28 particles with the Coulomb repulsion 1/r in a periodic 3D cell

28 identical classical particles lie in a periodic cell of volume 28, which is the primitive cell of an fcc lattice. They and their images interact by v(r) = 1/r, in a uniform neutralizing background. Enclose e₀, the least value of the energy per particle e.

Bounds are rounded outwards (lower ones down, upper ones up) after allowing for numerical error, which can move even a round value. Gaps come from the printed bounds.

The edges are 3.408, 3.408, 3.408, and the wave exp(2πik·x) with indices (n₁ n₂ n₃) has k² = q/23.235, where q = 3n₁² + 3n₂² + 3n₃² − 2n₁n₂ − 2n₁n₃ − 2n₂n₃. Take Ewald's split v = s + w with s = erfc(√π r)/r, and let a hat denote the Fourier transform. Then e = b + ½ Σ s(r) + ½ Σ m ŵ(k). The first sum is over a particle's partners and images, averaged over particles, and the second over k ≠ 0, with m = |Σ exp(2πik·x)|²/784. The constant is b = [−ŝ(0) − w(0)]/2 = −1.5. Both sums are nonnegative, so e₀ ≥ −1.5001.

A Bravais lattice fits if its reciprocal basis has integer indices with determinant ±28. The best found are:
basis | q | first three r (partners) | ½ Σ s | ½ Σ m ŵ | e, at most
(1 −2 −2) (3 2 0) (3 0 2) | 27, 27, 27 | 1.061 (6), 1.193 (2), 1.265 (6) | 0.02807 | 0.03065 | −1.4412
(3 1 0) (2 −1 2) (0 3 2) | 24, 27, 27 | 1.04 (4), 1.061 (2), 1.193 (2) | 0.0300 | 0.0332 | −1.4368
(1 0 3) (2 −1 −1) (3 3 2) | 24, 24, 24 | 1.018 (6), 1.288 (6), 1.578 (6) | 0.0346 | 0.0390 | −1.4264
(1 −2 0) (2 0 −2) (4 2 2) | 19, 32, 32 | 1.004 (4), 1.061 (2), 1.193 (2) | 0.03524 | 0.04304 | −1.4217
None of 304 numerical descents beats the first.

Following Delsarte and Yudin, move a function g(x) = Σ g_k cos(2πk·x)/28 from the first sum to the second. Both stay nonnegative if g lies below s summed over images and g_k ≥ −ŵ(k), and the bound rises by [g₀ − g(0)]/2. Linear programs find g, and Taylor bounds on boxes prove the inequality. Gaps are relative to the 0.0588 between b and the upper bound. Unused waves have g_k = 0, so their ½ Σ m ŵ is dropped, which is listed for the best trial on the same scale. The relaxed (dual) optimum can give an unused wave an impossible m ≤ −0.002, and the first with k² < 5.5 is named.
q up to | waves | lower bound | gap | dropped | violated | seconds
8 | 26 | −1.4937 | 89% | 52% | m(2 2 1) = −0.067 | 0.2
16 | 64 | −1.4801 | 66% | 52% | m(3 2 2) = −0.048 | 0.3
27 | 168 | −1.4616 | 35% | 16% | m(4 3 2) = −0.018 | 0.5
56 | 458 | −1.4460 | 8.2% | 0.24% | m(5 4 2) = −0.10 | 1.1
84 | 868 | −1.4450 | 6.5% | under 0.1% | m(6 5 1) = −0.018 | 3.0
108 | 1242 | −1.4450 | 6.5% | under 0.1% | m(7 5 2) = −0.055 | 3.6
So −1.4450 ≤ e₀ ≤ −1.4412.

Some waves of the best certificate, with m averaged over those related by symmetry (uncertified; 0 means zero within the solvers' tolerance):
indices | number | q | k | ŵ | ŵ + g_k | m, relaxed | m, trial
(1 1 1) | 8 | 3 | 0.359 | 1.64 | 1.66 | 0 | 0
(1 1 0) | 6 | 4 | 0.415 | 1.08 | 1.08 | 0 | 0
(2 1 1) | 12 | 8 | 0.587 | 0.313 | 0.300 | 0 | 0
(2 2 1) | 24 | 11 | 0.688 | 0.152 | 0.133 | 0 | 0
(2 2 2) | 8 | 12 | 0.719 | 0.122 | 0.103 | 0 | 0
(2 2 0) | 6 | 16 | 0.830 | 0.0531 | 0.0352 | 0 | 0
(3 2 2) | 24 | 19 | 0.904 | 0.0298 | 0.0139 | 0 | 0
(3 2 1) | 24 | 20 | 0.928 | 0.0247 | 0.00990 | 0 | 0
(3 3 2) | 24 | 24 | 1.016 | 0.0120 | 0.0013 | 0 | 0
(3 3 1) | 24 | 27 | 1.078 | 0.00712 | 0 | 0.18 | 0.25
(3 3 3) | 8 | 27 | 1.078 | 0.00712 | 0 | 0.12 | 0
(4 2 2) | 12 | 32 | 1.174 | 0.00305 | 0 | 0.41 | 0.50
(4 3 2) | 48 | 35 | 1.227 | 0.00186 | 0 | 0.036 | 0
(3 3 0) | 6 | 36 | 1.245 | 0.00158 | 9.2×10⁻⁵ | 0 | 0
(4 3 3) | 24 | 36 | 1.245 | 0.00158 | 0 | 0.075 | 0
(4 3 1) | 24 | 40 | 1.312 | 0.000828 | 0.00077 | 0 | 0
(5 4 4) | 24 | 59 | 1.594 | 4.30×10⁻⁵ | 0.00012 | 0 | 0.25
Over all waves, and from unrounded values, the trial's ½ Σ (ŵ + g_k) m is 13% of the gap, with 10% from (5 4 4), and its pairs' s − g is the rest.

The infinite bcc crystal has e = −1.4442. That lies within the enclosure, so no frustration is proved.